Closing an energy window from both sides: 8 electrons in 7 orbitals of acrylonitrile with its C3–N bond stretched to 2.40 Å

Acrylonitrile (C₃H₃N, SMILES C=CC#N, with its heavy atoms numbered from the left), with its C3–N bond stretched from 1.15 to 2.40 Å. It lies in the xy plane. We keep 8 electrons in 7 atom-centred combinations of RHF/6-31G* orbitals, and freeze the other 20. They are 1 = s(N), 2 = sp(C3), 3 = p(N), 4 = pz(C3), 5 = pz(N), 6 = p(C3), 7 = p′(N).

H = Σ h_pq E_pq + ½ Σ (pq|rs)(E_pq E_rs − δ_qr E_ps), where E_pq = a_p†a_q + b_p†b_q, and a and b annihilate up and down electrons. Our bounds are for this finite model, defined by these rounded integrals, with h_pq = h_qp, (pq|rs) = (qp|rs) = (rs|pq) and all others zero. All energies are in millihartree.
h11 = −4080, h22 = −2876, h33 = −3555, h44 = −2262, h55 = −3344, h66 = −2371, h77 = −3702, h12 = −40, h17 = 137, h27 = 18, h36 = 2, h45 = 25
(11|11) = 685, (11|22) = 255, (11|33) = 655, (11|44) = 206, (11|55) = 606, (11|66) = 212, (11|77) = 683, (22|22) = 667, (22|33) = 251, (22|44) = 528, (22|55) = 253, (22|66) = 571, (22|77) = 274, (33|33) = 675, (33|44) = 204, (33|55) = 563, (33|66) = 211, (33|77) = 634, (44|44) = 528, (44|55) = 216, (44|66) = 512, (44|77) = 217, (55|55) = 582, (55|66) = 218, (55|77) = 588, (66|66) = 614, (66|77) = 224, (77|77) = 739
(12|12) = 1, (13|13) = 135, (15|15) = 122, (17|17) = 138, (24|24) = 87, (25|25) = 1, (26|26) = 97, (27|27) = 3, (35|35) = 31, (36|36) = 1, (37|37) = 36, (45|45) = 4, (46|46) = 28, (47|47) = 1, (57|57) = 33
(11|12) = 2, (11|17) = 4, (11|27) = 17, (11|36) = −4, (11|45) = −12, (22|12) = −10, (22|17) = −47, (22|27) = 1, (22|36) = −4, (22|45) = −16, (33|12) = 1, (33|17) = −5, (33|27) = 15, (33|36) = −4, (33|45) = −11, (44|12) = −9, (44|17) = −31, (44|27) = 1, (44|36) = −6, (44|45) = −18, (55|12) = 1, (55|17) = −7, (55|27) = 13, (55|36) = −3, (55|45) = −12, (66|12) = −11, (66|17) = −33, (66|26) = −1, (66|27) = 2, (66|36) = −8, (66|45) = −18, (77|12) = 3, (77|17) = −13, (77|27) = 18, (77|36) = −4, (77|45) = −12
(12|17) = 5, (12|27) = −1, (12|45) = 1, (13|16) = −1, (13|26) = 8, (13|37) = −4, (13|67) = −2, (14|15) = −3, (14|24) = −2, (14|57) = −1, (15|24) = 8, (15|47) = −2, (15|57) = −5, (16|26) = −3, (16|37) = −1, (17|27) = 6, (17|36) = −2, (17|45) = −1, (23|26) = 1, (23|37) = 1, (24|25) = −2, (24|46) = −1, (24|47) = −1, (24|57) = −4, (25|57) = 1, (26|37) = −4, (26|67) = −1, (27|36) = −1, (27|45) = −2, (34|35) = −1, (35|46) = 1, (36|45) = 1, (46|56) = −1

We want a narrow window on the energy E of the lowest singlet. Is the lower bound or the trial state more at fault? The variational 2-RDM (two-electron reduced density matrix) lower bound, or bootstrap, is a semidefinite program. Its unknowns are the one- and two-body moments (expectation values), and it minimizes ⟨H⟩ under conditions that the true state meets. The moments that it finds, the minimizer, need not be those of any state. They can be taken real, and averaged over spin rotations and the changes of orbitals' signs that leave H unchanged. We start with the sum rules ⟨N⟩ = 8, ⟨E_pq N⟩ = 8⟨E_pq⟩ and ⟨S²⟩ = 0, and with ⟨O†O⟩ ≥ 0 for every O that removes two electrons (the P condition), adds two (Q) or moves one (G). At each step we try further conditions, going on to larger ones, up to a limit, if none gains much. We shortlist them by their results, and from that list keep the cheapest that gains at least two thirds as much as the best. We then try some larger trial states, and take the smallest that would gain more than that condition did. As if full CI were out of reach, we allow at most 416 coefficients.

For orbital 1, say, α1 = a1†a1, β1 = b1†b1, α1′ = 1 − α1, n1 = E11, m1 = 2 − n1, q1 = n1 − 1, S1 is its spin, and z1 and s1 project on zero and single occupation. A configuration lists the number of electrons in each orbital. The upper bound comes from a cheap configuration-interaction (CI) trial state, here CI with a fixed number of electrons in each group of orbitals (2 in {1}, 2 in {2,7}, 2 in {3,6}, 2 in {4,5}), at −15678.768. Its main configurations, with their weights rounded down, are 2111111 60.4%, 2110211 9.4%, 2210210 8.9%, 2221100 8.2%, 2121101 3.4%, 2211110 3.3%. We pair the orbitals whose charges are most anticorrelated in the minimizer, and later add configurations in order of their gains in perturbation theory. Numbers are computed in floating point unless they are called proved. Proved bounds are rounded outwards. Unproved energies and gains can be off by 1 in their last digit, as we round them so that they add up. Working uses the printed numbers, an expectation value given without working uses the unrounded moments, and a 0 may be a small number rounded.

Step 1. P, Q and G give −15727.081, which leaves a gap of 48.313. We show a few of the moments, rounded, in units of 10⁻⁴. We mostly pick ones that differ a lot from the trial state's, or that a test below depends on.
moment | meaning | trial state | minimizer
q4 | excess electrons in pz(C3) | −1788 | −2414
s3 | p(N) singly occupied | 8562 | 5550
s6 | p(C3) singly occupied | 8562 | 5782
m1q7 | holes in s(N) times excess electrons in p′(N) | 0 | 101
q2q7 | excess electrons in sp(C3) times excess electrons in p′(N) | −2458 | −4347
q4q5 | excess electrons in pz(C3) times excess electrons in pz(N) | −2223 | −2700
E62² | a pair from sp(C3) to p(C3) | 0 | −1726
Against the trial state, the minimizer changes the terms of H that move no electrons by +8.04. Among the others, it saves most on moving a pair from sp(C3) to p(C3) (−16.74), then a pair from s(N) to p′(N) (−10.94), then a pair from sp(C3) to pz(C3) (−9.77).

Erdahl's T1 condition is ⟨O†O + OO†⟩ ≥ 0 for any sum O of products of three annihilators. The three-body terms cancel. T2 is like T1, but for products of a creator followed by two annihilators. The negative eigenvalues of the whole T1 matrix, over spin orbitals, add up to −15934 in those units, with most weight on products of the orbitals 267 (11%), 345 (9%), 277 (5%) and 246 (5%). Those of T2 add up to −64032, led by 3†24 (3%), 3†27 (2%), 2†27 (2%) and 2†35 (2%).

To find the numbered tests, we scan thousands of simple inequalities at the minimizer, and pick a few that it breaks, favouring short ones with a large estimated gain.

(1) An odd number of electrons in s(N) and sp(C3) leaves a net spin. With Y = m1 − q2 − 2 q7 and T = S1 + S2, Y + 2Tz is odd, so its square is at least 1, and averaging over rotations gives 3Y² + 4T² ≥ 3.
⟨Y²⟩ = ⟨5 + m1 + 2 z1 − s2 − 4 s7 − 2 m1q2 − 4 m1q7 + 4 q2q7⟩ = 50000 + 134 + 2(53) − 4630 − 4(6000) − 2(52) − 4(101) + 4(−4347) = 3714
⟨T²⟩ = ⟨¾ s1 + ¾ s2 + 2 S1·S2⟩ = ¾(28) + ¾(4630) + 2(−15) = 3463.5
⟨3Y² + 4T² − 3⟩ = 3(3714) + 4(3463.5) − 30000 = −5004, which is impossible. The trial state gives 0.

(2) X = −q4 − q5, or 2 less the electrons in pz(C3) and pz(N), takes integer values, so X² ≥ X.
⟨X⟩ = ⟨−q4 − q5⟩ = −(−2414) − 1179 = 1235
⟨X²⟩ = ⟨2 − s4 − s5 + 2 q4q5⟩ = 20000 − 7032 − 7207 + 2(−2700) = 361
⟨½X(X − 1)⟩ = ½(361) − ½(1235) = −437, which is impossible. The trial state gives 0.

T2′ extends T2 by letting each of its two squares add its own single annihilators, on any of the same orbitals, to O. Braces limit O to some orbitals. Three sets in braces give the orbitals for each of O's three factors. Doublet or quartet limits O to that spin. We can ask that a few orbitals have a positive reduced density matrix, with only the electron numbers and spins that the other orbitals can complete. Its higher moments are new unknowns, shared with any other condition on those orbitals.
A condition's cost is its number of Lagrange multipliers: one for an equation or inequality, and r(r + 1)/2 for each spin block with r rows, which makes 3724 for P, Q and G. Its least eigenvalue is that of its matrix at the current minimizer, in the moments' units, with a row for each distinct product of operators. Its gain is the rise in the bound when we add it and solve again. A density matrix has a row for each allowed state. Higher moments are chosen to make the least eigenvalue as large as possible, even where kept conditions share them.
To search for good orbitals for a type of condition, we estimate the gains of many choices, solve with up to three of the most promising, and list the best. Other candidates may just take the orbitals of a numbered test. In all we solve with 11 conditions, and list 7.
condition | cost | least eigenvalue | gain
(1) alone | 1 | – | 0.453
(2) for every choice of orbitals | 21 | – | 0.677
T2′ on {1,2} | 81 | −2.6 | 0.038
doublet T1 on {6,7}{2,6,7}{3,6,7} | 105 | −432 | 3.218
(1) for every choice of orbitals | 105 | – | 0.453
density matrices of {2,3,7}, {2,4,5} and {2,6,7} | 315 | −43 | 6.166
T2 on {3,6}†{2,4}{2,4,5,7} | 355 | −520 | 2.414
We keep the density matrices of {2,3,7}, {2,4,5} and {2,6,7}, and the gap falls to 42.147.

We can also lower the upper bound. The trial state has 37 coefficients, one for each spin-adapted configuration, and we try some with more.
trial state | coefficients | fall in energy
CI with at most two singly occupied orbitals | 245 | −40.632
CISD (up to two electrons moved from 2111111) | 335 | 3.853
multireference CISD (up to two electrons moved from 2111111 or 2110211) | 359 | 9.114
multireference CISD (up to two electrons moved from 2111111, 2110211 or 2210210) | 370 | 9.131
We move to multireference CISD (up to two electrons moved from 2111111 or 2110211), at −15687.882, and the gap falls to 33.033.

Step 2. The unit is now 10⁻³.
moment | meaning | trial state | minimizer
s3 | p(N) singly occupied | 857 | 603
s6 | p(C3) singly occupied | 857 | 602
q3q5 | excess electrons in p(N) times excess electrons in pz(N) | 11 | −48
S3·S5 | spin correlation of p(N) and pz(N) | 143 | 64
E62² | a pair from sp(C3) to p(C3) | −33 | −134

The negative eigenvalues of T1 add up to −1028, led by 246 (8%), 267 (7%), 467 (7%) and 345 (6%). Those of T2 add up to −4278, led by 2†35 (2%), 3†24 (2%), 2†27 (2%) and 3†26 (2%).

(3) This tests the amplitude for moving two electrons from pz(C3) and pz(N) to sp(C3) and p′(N) with the T1 operators u = a3a4a5 and v = a2a3a7, writing (u,v) for ⟨u†v + vu†⟩.
(u,u) = ⟨α3α4α5 + α3′α4′α5′⟩ = ⟨¼ + ¼ q3q4 + ¼ q3q5 + ¼ q4q5 + ⅓ S3·S4 + ⅓ S3·S5 + ⅓ S4·S5⟩ = 250 + ¼(−23) + ¼(−48) + ¼(−268) + ⅓(−154) + ⅓(64) + ⅓(−405) = 0.25
(v,v) = ⟨α2α3α7 + α2′α3′α7′⟩ = ⟨¼ + ¼ q2q3 + ¼ q2q7 + ¼ q3q7 + ⅓ S2·S3 + ⅓ S2·S7 + ⅓ S3·S7⟩ = 250 + ¼(240) + ¼(−373) + ¼(−252) + ⅓(−133) + ⅓(−297) + ⅓(99) ≈ 43
(u,v) = ⟨−a2†a7†a5a4⟩ = ⟨−⅙ E24E75 + ⅙ E74E25⟩ = −⅙(−40) + ⅙(−184) = −24
For O = 3u + v, (O,O) = 9(0.25) + 43 + 6(−24) ≈ −99, which is impossible. The trial state gives 132.

We solve with 13 conditions, and list 6.
condition | cost | least eigenvalue | gain
T1 on {3}{2,4}{5,7} | 46 | −10 | 0.148
quartet T2 on {4,5}†{2,6,7}{3,6,7} | 78 | −27 | 0.567
T2′ on {1,2} | 81 | −1.0 | 0.077
doublet T1 on {6,7}{2,6,7}{3,6,7} | 105 | −10 | 0.195
T1 on {2,7}{3,6}{4,5} | 172 | −41 | 4.425
doublet T1 on {2,7}{2,4,6}{3,4,5,6} | 666 | −29 | 3.840
The last addition has cut the gain of doublet T1 on {6,7}{2,6,7}{3,6,7} from 3.218 to 0.195. We keep T1 on {2,7}{3,6}{4,5}, and the gap falls to 28.608.

trial state | coefficients | fall in energy
multireference CISD (up to two electrons moved from 2111111 or 2210210) | 360 | −0.212
the same CI with 2222000, 0221102 and 2022200 added | 362 | 3.600
the same CI with 2222000, 0221102, 2022200, 0220202, 2022002, 2202002, 2220002 and 0122201 added | 367 | 4.618
multireference CISD (up to two electrons moved from 2111111, 2210210 or 2110211) | 370 | 0.017
We move to the same CI with 2222000, 0221102, 2022200, 0220202, 2022002, 2202002, 2220002 and 0122201 added, at −15692.500, and the gap falls to 23.990.

Step 3. The unit is now 10⁻⁴.
moment | meaning | trial state | minimizer
q5 | excess electrons in pz(N) | 1984 | 1175
q3q5 | excess electrons in p(N) times excess electrons in pz(N) | 140 | −887
E42² | a pair from sp(C3) to pz(C3) | −400 | −850
E62² | a pair from sp(C3) to p(C3) | −666 | −1042
E63q7 | an electron from p(N) to p(C3), times excess electrons in p′(N) | −1858 | −936
Against the trial state, the minimizer changes the terms of H that move no electrons by −12.57. Among the others, it saves most on moving a pair from sp(C3) to pz(C3) (−3.91), then a pair from sp(C3) to p(C3) (−3.64), then a pair from pz(N) to p′(N) (−1.80).

The negative eigenvalues of T1 add up to −5953, led by 267 (12%), 345 (10%), 277 (6%) and 237 (5%). Those of T2 add up to −26187, led by 3†24 (3%), 2†27 (3%), 2†35 (2%) and 3†27 (2%).

(4) This tests the amplitude for moving an electron from p(N) to p(C3) with the T1 operators u = a2a6a7, v = a3a4a5 and w = a2a3a7.
(u,u) = ⟨α2α6α7 + α2′α6′α7′⟩ = ⟨¼ + ¼ q2q6 + ¼ q2q7 + ¼ q6q7 + ⅓ S2·S6 + ⅓ S2·S7 + ⅓ S6·S7⟩ = 34
(v,v) = ⟨α3α4α5 + α3′α4′α5′⟩ = ⟨¼ + ¼ q3q4 + ¼ q3q5 + ¼ q4q5 + ⅓ S3·S4 + ⅓ S3·S5 + ⅓ S4·S5⟩ = 33
(w,w) = ⟨α2α3α7 + α2′α3′α7′⟩ = ⟨¼ + ¼ q2q3 + ¼ q2q7 + ¼ q3q7 + ⅓ S2·S3 + ⅓ S2·S7 + ⅓ S3·S7⟩ = 455
(u,v) = 0
(u,w) = ⟨−a6†a3 + a6†a3α2 + a6†a3α7⟩ = ⟨−⅙ E63 + ⅙ E63q2 + ⅙ E63q7 − ⅙ E23E62 − ⅙ E73E67⟩ = 259
(v,w) = ⟨−a2†a7†a5a4⟩ = ⟨−⅙ E24E75 + ⅙ E74E25⟩ = −256
For O = 3u − 3v − 2w, (O,O) = 9(34) + 9(33) + 4(455) − 18(0) − 12(259) + 12(−256) = −3757, which is impossible. The trial state gives 2526.

We solve with 23 conditions, and list 9. From a long list like this one we also drop some at random, but never the best of all.
condition | cost | least eigenvalue | gain
(4) with any coefficients | 6 | −177 | 0.201
T1 on {2,3}{5,7}{3,4,6} | 308 | −177 | 0.201
density matrices of {1,2,3}, {1,2,4}, {1,2,7} and {1,3,7} | 420 | −3.4 | 0.758
doublet T1 on {2,7}{2,4,6}{3,4,5,6} | 666 | −62 | 0.146
doublet T1 on {2,5,7}{2,3,6,7}{3,5,6,7} | 741 | −176 | 0.505
T1 on {2,3,4,5,6,7} | 2695 | −268 | 1.971
T2′ on {2,4,6,7} | 2928 | −57 | 1.550
T2 on {2,3,4,5,7}†{4,5,7}{2,3,4,5} | 6085 | −271 | 1.412
all of T1 | 6958 | −278 | 2.988
We keep all of T1, and the gap falls to 21.002.

trial state | coefficients | fall in energy
the same CI with 2022020, 0222002 and 1222001 added | 370 | 0.343
the same CI with 2022020, 0222002, 1222001, 0222200, 0021122, 1122200, 2002022 and 2200022 added | 375 | 0.568
multireference CISD (up to two electrons moved from 2111111, 2221100 or 2210210) | 376 | −0.919
The condition gained more, so the trial state stays.

Step 4.
moment | meaning | trial state | minimizer
q3 | excess electrons in p(N) | 2753 | 3833
s3 | p(N) singly occupied | 6992 | 5789
z1 | s(N) empty | 35 | 62
S1·S4 | spin correlation of s(N) and pz(C3) | 3 | −19
E62² | a pair from sp(C3) to p(C3) | −666 | −1163

The whole T1 matrix has hardly any negative part. The negative eigenvalues of T2 add up to −7307, led by 2†27 (5%), 7†26 (4%), 3†24 (4%) and 3†26 (3%).

(5) W = 2 S1·S7 + S1·S4 vanishes unless s(N) has an unpaired electron. If only orbital 7 has one too, W ≥ −3/2, and if only 4 has, W ≥ −¾. If both have, W is ¾ in the quartet and −¾ ± ½√3 in the doublets. So, rounding down, W ≥ −(13/8) s1.
⟨(13/8) s1 + 2 S1·S7 + S1·S4⟩ = (13/8)(35) + 2(−27) + (−19) ≈ −16.1, which is impossible. The trial state gives 17.2. Mixing in 16.1/33.3 ≈ 48% of the trial state would repair it, so alone it can close at most that much of the gap.

We solve with 11 conditions, and list 7.
condition | cost | least eigenvalue | gain
(5) alone | 1 | – | 0.024
(5) for every choice of orbitals | 210 | – | 0.030
T2′ on {1,2,7} | 606 | −21 | 0.259
density matrices of {2,4,5,6} and {2,4,6,7} | 1804 | −3.6 | 11.600
T1 on {2,3,4,5,6,7} | 2695 | 0.98 | 0.000
quartet T2 on {1,2,3,5,7}†{1,3,4,6,7}{2,3,4,6,7} | 2850 | −15 | 0.784
T2 on {2,4,5,6}†{2,4,7}{5,6,7} | 2874 | −47 | 0.079
We keep the density matrices of {2,4,5,6} and {2,4,6,7}, and the gap falls to 9.402.

trial state | coefficients | fall in energy
the same CI with 2022020, 0222002 and 1222001 added | 370 | 0.343
the same CI with 2022020, 0222002, 1222001, 0222200, 0021122, 1122200, 2002022 and 2200022 added | 375 | 0.568
The condition gained more, so the trial state stays.

Step 5.
moment | meaning | trial state | minimizer
z1 | s(N) empty | 35 | 63
q3q5 | excess electrons in p(N) times excess electrons in pz(N) | 140 | −159
S1·S3 | spin correlation of s(N) and p(N) | −6 | 25
S2·S5 | spin correlation of sp(C3) and pz(N) | −1571 | −1384
E71² | a pair from s(N) to p′(N) | −689 | −898
Against the trial state, the minimizer changes the terms of H that move no electrons by +3.76. Among the others, it saves most on moving a pair from s(N) to p′(N) (−2.88), then an electron from p(N) to p(C3) (−2.65), then a pair from sp(C3) to p(C3) (−1.75).

The whole T1 matrix has hardly any negative part. The negative eigenvalues of T2 add up to −3673, led by 1†12 (3%), 1†15 (3%), 1†14 (3%) and 3†36 (3%).

(6) The spin of p(N) can couple to s(N) only while that holds one electron, and S1·S3 is −¾ in a singlet and ¼ in a triplet. So S1·S3 ≤ ¼ s1.
⟨¼ s1 − S1·S3⟩ = ¼(49) − 25 = −12.75, which is impossible. The trial state gives 13.5.

We solve with 9 conditions, and list 7.
condition | cost | least eigenvalue | gain
(6) for every choice of orbitals | 42 | – | 0.035
density matrices of {1,2,3}, {1,2,4}, {1,2,7} and {1,3,7} | 420 | −2.9 | 0.677
density matrix of {1,2,3,6} | 902 | −1.1 | 0.833
quartet T2 on {1,2,3,5,7}†{1,3,4,6,7}{2,3,4,6,7} | 2850 | −17 | 0.735
T2 on {1,2,6}†{1,3,6,7}{2,3,6,7} | 2880 | −38 | 0.502
quartet T2 on {1,2,3,4,5,6}†{1,3,4,5,6,7}{2,3,4,5,6,7} | 8001 | −35 | 1.036
T2′ on {1,2,4,6}†{1,3,4,5,6}{1,2,3,4,5,6,7} | 22155 | −83 | 1.708
We keep T2′ on {1,2,4,6}†{1,3,4,5,6}{1,2,3,4,5,6,7}, and the gap falls to 7.694.

trial state | coefficients | fall in energy
the same CI with 2022020, 0222002 and 1222001 added | 370 | 0.343
the same CI with 2022020, 0222002, 1222001, 0222200, 0021122, 1122200, 2002022 and 2200022 added | 375 | 0.568
The condition gained more, so the trial state stays.

Step 6.
moment | meaning | trial state | minimizer
q3 | excess electrons in p(N) | 2753 | 3005
s3 | p(N) singly occupied | 6992 | 6690
S3·S4 | spin correlation of p(N) and pz(C3) | −1674 | −1530
E63 | an electron from p(N) to p(C3) | 4662 | 4990
E62² | a pair from sp(C3) to p(C3) | −666 | −876

The whole T1 matrix has hardly any negative part. The negative eigenvalues of T2 add up to −1643, led by 7†37 (4%), 1†17 (3%), 4†45 (3%) and 3†33 (3%).

condition | cost | least eigenvalue | gain
quartet T2 on {1,2,3,4,5,6}†{1,3,4,5,6,7}{2,3,4,5,6,7} | 8001 | −11 | 0.156
T2′ on {2,3,4,5,6,7} | 30201 | −118 | 1.061
T2 on {1,2,3,4,5,6,7}†{2,3,4,5,6,7}{2,3,4,5,6,7} | 37443 | −83 | 0.800
We keep T2′ on {2,3,4,5,6,7}, and the gap falls to 6.633.

trial state | coefficients | fall in energy
the same CI with 2022020, 0222002 and 1222001 added | 370 | 0.343
the same CI with 2022020, 0222002, 1222001, 0222200, 0021122, 1122200, 2002022 and 2200022 added | 375 | 0.568
The condition gained more, so the trial state stays.

We stop here, as the conditions' gains have become small next to their total so far.

These six additions cost 61605. Leaving out each addition in turn would lose 0.000, 0.000, 0.064, 5.680, 0.934 and 1.061. So the density matrices of {2,3,7}, {2,4,5} and {2,6,7}, for one, could now be dropped. For comparison, with the last trial state, P, Q and G would leave 22.195 with all of T1 at a cost of 6958, or 10.763 with all of T2′ at a cost of 74781.

For the conditions that we kept, the Lagrange multipliers write H as a constant plus terms with nonnegative expectation values (a sum-of-squares certificate, too long to print). Rounding them and the trial state, checking in exact arithmetic and rounding the result outwards proves −15699.133 ≤ E ≤ −15692.500.
Evaluating the certificate in the trial state shows where the remaining gap is, rounded so as to add up: 0.459 in P, 0.757 in Q, 1.878 in G, 0.029 in the density matrices of {2,3,7}, {2,4,5} and {2,6,7}, 0.125 in all of T1, 1.473 in the density matrices of {2,4,5,6} and {2,4,6,7}, 0.545 in T2′ on {1,2,4,6}†{1,3,4,5,6}{1,2,3,4,5,6,7} and 1.367 in T2′ on {2,3,4,5,6,7}. The other condition has under 0.001. Full CI, which is affordable here, gives −15693.153, so 0.653 of the gap is the trial state's own error.